Five quantum particles joined as a tree with three leaves: bounds from springs

Five distinguishable particles of mass 1, except that number 5 has mass 4, move in the three-dimensional continuum at zero total momentum. They are bonded along 15, 24, 34, 45, and H = Σpᵢ²/2mᵢ + Σ_bonds v(r), with ħ = 1. Bound the ground-state energy E for v = −1/r and v = r⁴.

Bounds are rounded outwards (lower ones down, upper ones up), and the constants in their formulas in the safe direction. Percentages come from the printed numbers.

If the kinetic energy is at least Σap², with each p conjugate to its bond, then E is at least the sum of the lowest levels e(a) of ap² + v. The naive split divides each particle's 1/2m equally among its bonds. Any springs kr²/2 on the bonds give a split that wastes nothing: if their ground state has ⟨r²⟩ = (3/2)D on a bond, then a = kD²/2 and p = Σₗ⟨rₗ·r⟩pₗ/⟨r²⟩ (optimized Hall–Post). In the tables D, a and e are rounded down in turn, and sums count each bond of a row. For k = 1 the normal modes' z = ω² solve (z − 1)(2z³ − 11z² + 14z − 4) = 0, and are 0.405, 1, 1.30, 3.79, so Σω = ΣD ≈ 4.72.
bonds | naive a | D | a
15 | 1/2 + 1/16 = 9/16 | 1.110554 | 0.616665
24, 34 | 1/2 + 1/6 = 2/3 | 1.322413 | 0.874388
45 | 1/6 + 1/16 = 11/48 | 0.969551 | 0.470014

For v = −1/r, scaling gives e(a) = −0.25/a. The best springs obey k ∝ 1/D^(3/2), solved by iteration (0.04 s) and rounded.
bond | naive e | e at k = 1 | tuned k | D | a | e
15 | −0.4445 | −0.4055 | 0.66 | 1.3654 | 0.6152 | −0.4064
24 (×2) | −0.3750 | −0.2860 | 0.28 | 2.4131 | 0.8152 | −0.3067
45 | −1.0910 | −0.5319 | 1 | 1.0366 | 0.5372 | −0.4654
Summing over bonds gives E ≥ −2.2855 (naive), −1.5094 (k = 1) and −1.4852 (tuned k). Parabolas α + 0.0716 kr²/2 that touch v lie above it, so envelope theory gives Σα + (3/2)Σω ≤ −1.9801 + 4.9338 × √0.0716, and E ≤ −0.6599. A Gaussian with variances sD has ⟨H⟩ ≤ 1.2335/s − 2.4937/√s, so E ≤ −1.2603 at s = 0.979. Write it as exp(−ρ²/4s). Any function of this hyperradius ρ sees at most −0.41117∇² − 8.0850/ρ in 12 dimensions, the operator that reproduces those terms, so E ≤ −1.3138. On a tree, a product of two-body ground states has no cross terms, so E ≤ 2 e(5/8) + 2 e(1) ≤ −1.3000. A sum of 50 Gaussians reaches −1.4535 (6.5 s).
Thus −1.4852 ≤ E ≤ −1.4535. Relative to the best upper bound, the three splits fall short by 57%, 3.8% and 2.2%, and the envelope misses by 55%. Tuning the springs closes 43% of the gap left at k = 1.

For v = r⁴, scaling gives e(a) ≥ 3.79967 a^(2/3). The best springs obey k ∝ D, solved by iteration (0.03 s) and rounded.
bond | naive e | e at k = 1 | tuned k | D | a | e
15 | 2.589 | 2.75282 | 0.89 | 1.177598 | 0.617097 | 2.75411
24 (×2) | 2.899 | 3.47441 | 1 | 1.328404 | 0.882328 | 3.49541
45 | 1.422 | 2.29695 | 0.8 | 1.069386 | 0.457434 | 2.25578
Summing over bonds gives E ≥ 9.809 (naive), 11.99859 (k = 1) and 12.00071 (tuned k). Parabolas α + 3.99 kr²/2 that touch v lie below it, so envelope theory gives Σα + (3/2)Σω ≥ −3.415 + 6.840 × √3.99, and E ≥ 10.247. A Gaussian with variances sD has ⟨H⟩ ≤ 1.7102/s + 90.895 s², so E ≤ 12.152 at s = 0.211. Functions of its hyperradius see at most −0.57007∇² + 0.54105 ρ⁴ in 12 dimensions, so E ≤ 12.096. On a tree, a product of two-body ground states has no cross terms, so E ≤ 2 e(5/8) + 2 e(1) ≤ 13.155, as e(1) ≤ 3.79968. A sum of 50 Gaussians reaches 12.013 (1.5 s).
Thus 12.00071 ≤ E ≤ 12.013. Relative to the best upper bound, the three splits fall short by 18%, 0.12% and 0.10%, and the envelope misses by 15%. Tuning the springs closes 15% of the gap left at k = 1.